Temple's bound with a proved gap for a Möbius ladder with 6 rungs in the Hubbard model

The 12 sites have one orbital each, and the 18 bonds are 1–2–…–12, 1–7, 1–12, 2–8, 3–9, 4–10, 5–11 and 6–12. The Hamiltonian is H = −t Σ hᵢⱼ + U Σ nᵢ↑nᵢ↓, where hᵢⱼ = Σσ (c†ᵢσ cⱼσ + h.c.) hops along a bond. Here t = 1 and U = 2, so energies are in units of t.

With six electrons and total spin 0, this finite lattice model has 15,730 multiplets, with energies E₀ ≤ E₁ ≤ …. We bound E₀ from both sides, using only products of the Hamiltonian with vectors.

Bounds are rounded outwards: lower ones (including Temple's ρ) down, and upper ones (the mean energies) up, after a tiny safety margin that can shift even round values. Differences and percentages come from the printed numbers.

Temple's inequality says that a state with mean energy m and variance σ² gives E₀ ≥ m − σ²/(ρ − m), provided that m < ρ ≤ E₁. It follows from ⟨(H − E₀)(H − ρ)⟩ ≥ 0. A Ritz value for E₁ is an upper bound, so it can't serve as ρ. But the repulsion is positive, so no level Eⱼ falls as U grows, and at U = 0 all are known. The one-electron levels are −3, −2 (twice), −0.732 (twice), 0 (twice), 1 (three times) and 2.732 (twice). Listing their occupations from the lowest up, the free singlets begin:

level | occupations | energy
E₀ | 222 | −14.000
E₁–E₄ | 2121, 2211, 21201, … | −12.732
E₅–E₈ | 212001, 2120001, 221001, … | −12.000

The free E₁ gives ρ = −12.733, but at U = 2 the best trial state has m = −12.816797, which leaves little room. So start from E₅ ≥ −12.001 and raise U in steps, with the start and the steps planned from the numerical low spectrum up to the final U. Eⱼ ≥ x means that at most j levels lie below x, so finding i of them in a window under x leaves at most j − i below the window, there and at all larger U. Residuals verify each value to 10⁻⁴ (0.2 s in all, without the planning).

U | known | eigenvalues found below that | conclusion
0.95 | E₅ ≥ −12.001 | −12.0224, −12.0224, −12.0327, −12.0327 | E₁ ≥ −12.033

So ρ = −12.033 is valid at U = 2. The trial states are Lanczos vectors grown from the free ground singlet, which has Σ⟨nᵢ↑nᵢ↓⟩ = 12×0.0625 = 0.7500, and so m ≈ −14.000 + 2×0.7500. The tridiagonal matrix begins with −12.50, −5.36, −3.08, 0.33, 0.69 on its diagonal and 1.42, 2.80, 4.85, 5.37 beside it. Lehmann's bound is Temple's for the vector of the same Krylov space that makes it highest. Widths are shares of the 0.318 that m gains in all.

Lanczos steps | m ≥ E₀ | σ² | ρ − m | Temple | width | Lehmann | width
0 | −12.499 | 2.03 | 0.466 | −16.9 | 1384% | −16.9 | 1384%
1 | −12.773 | 0.279 | 0.740 | −13.16 | 122% | −13.11 | 106%
2 | −12.805 | 0.0855 | 0.772 | −12.92 | 36% | −12.886 | 25%
3 | −12.8137 | 0.0224 | 0.7807 | −12.843 | 9.2% | −12.835 | 6.7%
4 | −12.8157 | 0.00925 | 0.7827 | −12.828 | 3.9% | −12.8230 | 2.3%
6 | −12.816698 | 0.000754 | 0.783698 | −12.81767 | 0.31% | −12.81735 | 0.21%
8 | −12.8167892 | 0.0000744 | 0.7837892 | −12.816885 | 0.030% | −12.816852 | 0.020%
10 | −12.816797 | 0.0000029 | 0.783797 | −12.816801 | 0.0013% | −12.816800 | 0.00094%

Taking E₀ ≈ −12.816797, after one step the upper bound is off by 0.044 and Temple's by 0.34. The inequality allows the admixed states to sit at ρ, 0.784 above E₀, while their typical excitation energy σ²/(m − E₀) is 0.279/0.044 ≈ 6.3. The numerical E₁ ≈ −11.447 in place of ρ would narrow Temple's last bracket by a factor of 1.75. Temple's last bound is −12.816801, and Lehmann's best gives −12.816800 ≤ E₀ ≤ −12.816797. This singlet is nondegenerate, with the next at least 0.783797 higher.